Delsarte–Yudin bounds for 8 particles on the sphere S³ with the attractive–repulsive power law r² − 3r

N = 8 classical particles lie on the unit sphere in ℝ⁴, and r is the chord between two. The energy E sums r² − 3r over all 28 pairs, and E₀ is its minimum. Particles may coincide.

Bounds, including those on the energy's second difference in N, are rounded outwards (lower ones down, upper ones up) after allowing for numerical error, which can move even a round value. Gaps and the slack on the trial come from the printed bounds.

Write r² − 3r as f(t), with t = x·y = 1 − r²/2. The zonal polynomials of S³ are P₁ = t, P₂ = (4t² − 1)/3, P₃ = 2t³ − t, P₄ = (16t⁴ − 12t² + 1)/5, P₅ = (16t⁵ − 16t³ + 3t)/3, … By the addition theorem, each structure factor S_k = 1 + (1/4) Σ_pairs P_k(t) is a sum of squares. For h = Σ c_k P_k,
E = 32 c₀ − 4 h(1) + Σ_pairs (f − h) + 4 Σ_(k≥1) c_k S_k,
so E₀ ≥ 32 c₀ − 4 h(1) if h ≤ f and c₁, c₂, … ≥ 0. Numerically f = −2.07 + 0.328 P₁ + 0.582 P₂ + 0.282 P₃ + 0.170 P₄ + 0.114 P₅ + 0.0821 P₆ + 0.0621 P₇ + 0.0487 P₈ + … No coefficient with 1 ≤ k ≤ 20 is below −10⁻⁵.

Linear programs find h, and interval arithmetic proves h ≤ f. The dual optimum (uncertified) gives a particle w partners at each contact point t, and its first negative S_k shows the least degree worth trying next.
degree | t (w) with w ≥ 0.01 | f(t) | lower bound | next S_k ≤ −0.002 (k ≤ 20) | seconds
1 | −0.125 (7) | −2.25 | −63.01 | S₂ = −1.2 | 0.03
2 | −1 (1), 0 (6) | −2, −2.243 | −61.8233765 | – | 0.06

The best of 300 descents has, numerically, the same distances around every particle. Its pairs lie at t = −1 (×4), 0 (×24), where f = −2.000, −2.243. Its S_k start 0, 0, 0, 3.2, 0, 1.1, 0, 2.7. Its verified energy gives −61.8233765 ≤ E₀ ≤ −61.8233764. Random positions average −58.082, so the correlation energy (the amount that the upper bound saves) is 3.741. Relative to the correlation energy, the gap is 32% at degree 1 and under 0.0001% at 2.

A short certificate is exactly
h = −2.151651 + 0.12132 P₁ + 0.27297 P₂,
with h ≤ f proved on 17 subintervals. It has h(1) = −1.757361 against f(1) = 0, so E₀ ≥ −61.82339. Its slack on the trial is 1.36×10⁻⁵. From unrounded values, the S_k supply under 0.1% of that. The table shares out the rest, assigning the trial's pairs to the nearest local minimum of f − h.
t | P₁, P₂ | f | h | pairs | share of slack
−1 | −1, 1 | −2.000000 | −2.000001 | 4 | 34.8%
0 | 0, −0.333 | −2.242641 | −2.242641 | 24 | 65.2%

The same h gives E₀ ≥ −1.0758255N² + 0.8786805N for every N.
N | lower | upper
6 | −33.4577 | −33.3606
7 | −46.5647 | −46.4707
8 | −61.82339 | −61.8233764
9 | −79.234 | −78.993
10 | −98.796 | −98.396
With the best bounds for 8, this puts E₀(9) − 2E₀(8) + E₀(7) between −2.16 and −1.81.